Diamagnetism and the Landau bound combined

(a) A particle in the plane has H = Π² + V, where Π = p − A and ħ = 2m = 1. The field curl A is B = 3r/2 + 1, and V = 2r⁴ − r². Enclose its lowest energy E₀ over all angular momenta.
(b) As in (a), with B = 3r/2 + 2.
(c) As in (a), with B = 3r/2 + 4.

Bounds are rounded outwards (lower ones down, upper ones up). Gaps and percentages come from the rounded numbers as printed.

(a) As [Π₁, Π₂] = iB, Π² − B is a square. By the diamagnetic inequality also Π² ≥ div W − W² for any radial field W, with div W = W′ + W/r. Mixing them in shares θ and 1 − θ gives H ≥ U = V + θB + (1 − θ)(div W − W²).

θ = 1 has U = 2r⁴ − r² + 3r/2 + 1, and
  U − 1 = 2r⁴ − r² + 3r/2 = r(r − 2/3)²(2r + 8/3) + 5r²/3 + 17r/54 ≥ 0
so E₀ ≥ 1.

θ = 0 with W = 4r²/3 + 5/12 has
  U = 2r⁴ − r² + (−16r⁴/9 − 10r²/9 + 4r − 25/144 + 5/(12r)) = 2r⁴/9 − 19r²/9 + 4r − 25/144 + 5/(12r)
  r(U − 301/144) = 2r⁵/9 − 19r³/9 + 4r² − 163r/72 + 5/12 = (r − 3/2)²[(2/9)r(r − 1/2)² + (8/9)(r − 3/8)² + 19/1512] + (100/189)(r − 9/20)² ≥ 0
so E₀ ≥ 301/144 > 2.09.

θ = 1/4 with W = 3r²/2 + 1/2 has
  U = 2r⁴ − r² + (1/4)(3r/2 + 1) + (3/4)(−9r⁴/4 − 3r²/2 + 9r/2 − 1/4 + 1/(2r)) = 5r⁴/16 − 17r²/8 + 15r/4 + 1/16 + 3/(8r)
  r(U − 137/64) = 5r⁵/16 − 17r³/8 + 15r²/4 − 133r/64 + 3/8 = (r − 1/2)²[(5/16)r(r − 1)² + (15/16)(r − 47/40)² + 243/5120] + (225/512)(r − 3/10)² ≥ 0
so E₀ ≥ 137/64 > 2.14.

Upper bound. Take A azimuthal, of size r²/2 + r/2. Radial states see the potential 9r⁴/4 + r³/2 − 3r²/4. The state ψ = e^(−a²r²/2) has ⟨rⁿ⁺²⟩/⟨rⁿ⟩ = (n + 2)/(2a²) and ⟨r⟩ = √π/(2a), and kinetic energy a². So ⟨H⟩ = a² + 9/(2a⁴) + 3√π/(8a³) − 3/(4a²), which has a minimum near a = 1.44, and a = 3/2 gives E₀ ≤ 9/4 + 8/9 + √π/9 − 1/3 = 101/36 + √π/9 < 3.01.

So 2.14 ≤ E₀ ≤ 3.01, a gap of 35% of ⟨Π²⟩ (2.51). Numerically (uncertified) E₀ ≈ 2.925. On the same scale the lower bounds 1.00, 2.09 and 2.14 miss it by 77%, 33% and 31%, and the upper by 3.4%.

(b) θ = 1 has U = 2r⁴ − r² + 3r/2 + 2, and
  U − 2 = 2r⁴ − r² + 3r/2 = r(r − 2/3)²(2r + 8/3) + 5r²/3 + 17r/54 ≥ 0
so E₀ ≥ 2.

θ = 0 with W = 5r²/4 + 1/2 has
  U = 2r⁴ − r² + (−25r⁴/16 − 5r²/4 + 15r/4 − 1/4 + 1/(2r)) = 7r⁴/16 − 9r²/4 + 15r/4 − 1/4 + 1/(2r)
  r(U − 2) = 7r⁵/16 − 9r³/4 + 15r²/4 − 9r/4 + 1/2 = (r − 2/3)²[(r − 1)²(7r/16 + 9/8) + r²/3 + r/8] + r³/48 + 25r²/216 ≥ 0
so E₀ ≥ 2.

θ = 3/4 with W = r²/2 + 5r/2 has
  U = 2r⁴ − r² + (3/4)(3r/2 + 2) + (1/4)(−r⁴/4 − 5r³/2 − 25r²/4 + 3r/2 + 5) = 31r⁴/16 − 5r³/8 − 41r²/16 + 3r/2 + 11/4
  U − 41/15 = 31r⁴/16 − 5r³/8 − 41r²/16 + 3r/2 + 1/60 = r(r − 4/5)²(31r/16 + 99/40) + (63/400)(r − 4/15)² + 41/7500 ≥ 0
so E₀ ≥ 41/15 > 2.733.

Upper bound. Take A azimuthal, of size r²/2 + r. Radial states see the potential 9r⁴/4 + r³. The state ψ = e^(−a²r²/2) has ⟨rⁿ⁺²⟩/⟨rⁿ⟩ = (n + 2)/(2a²) and ⟨r⟩ = √π/(2a), and kinetic energy a². So ⟨H⟩ = a² + 9/(2a⁴) + 3√π/(4a³), which has a minimum near a = 1.51, and a = 3/2 gives E₀ ≤ 9/4 + 8/9 + 2√π/9 = 113/36 + 2√π/9 < 3.533.

So 2.733 ≤ E₀ ≤ 3.533, a gap of 25% of ⟨Π²⟩ (3.19). Numerically (uncertified) E₀ ≈ 3.4903. On the same scale the lower bounds 2.000, 2.000 and 2.733 miss it by 47%, 47% and 24%, and the upper by 1.3%.

(c) θ = 1 has U = 2r⁴ − r² + 3r/2 + 4, and
  U − 4 = 2r⁴ − r² + 3r/2 = r(r − 2/3)²(2r + 8/3) + 5r²/3 + 17r/54 ≥ 0
so E₀ ≥ 4.

θ = 0 with W = 4r²/3 + 1/3 has
  U = 2r⁴ − r² + (−16r⁴/9 − 8r²/9 + 4r − 1/9 + 1/(3r)) = 2r⁴/9 − 17r²/9 + 4r − 1/9 + 1/(3r)
  r(U − 2) = 2r⁵/9 − 17r³/9 + 4r² − 19r/9 + 1/3 = (r − 1/3)²[(r − 2)²(2r/9 + 31/48) + (169/432)(r − 2/13)²] + (44/243)(r − 1/2)² ≥ 0
so E₀ ≥ 2.

θ = 9/10 with W = 13r/4 + 1/4 has
  U = 2r⁴ − r² + (9/10)(3r/2 + 4) + (1/10)(−169r²/16 − 13r/8 + 103/16 + 1/(4r)) = 2r⁴ − 329r²/160 + 19r/16 + 679/160 + 1/(40r)
  r(U − 1437/320) = 2r⁵ − 329r³/160 + 19r²/16 − 79r/320 + 1/40 = (r − 1/2)²[(r − 1/4)²(2r + 8/5) + 7r²/5 + 7r/80] + r³/32 ≥ 0
so E₀ ≥ 1437/320 > 4.490.

Upper bound. Take A azimuthal, of size r²/2 + 2r. Radial states see the potential 9r⁴/4 + 2r³ + 3r². The state ψ = e^(−a²r²/2) has ⟨rⁿ⁺²⟩/⟨rⁿ⟩ = (n + 2)/(2a²) and ⟨r⟩ = √π/(2a), and kinetic energy a². So ⟨H⟩ = a² + 9/(2a⁴) + 3√π/(2a³) + 3/a², which has a minimum near a = 1.70, and a = 5/3 gives E₀ ≤ 25/9 + 729/1250 + 81√π/250 + 27/25 < 5.016.

So 4.490 ≤ E₀ ≤ 5.016, a gap of 11% of ⟨Π²⟩ (4.87). Numerically (uncertified) E₀ ≈ 4.9886. On the same scale the lower bounds 4.000, 2.000 and 4.490 miss it by 20%, 61% and 10%, and the upper by 0.56%.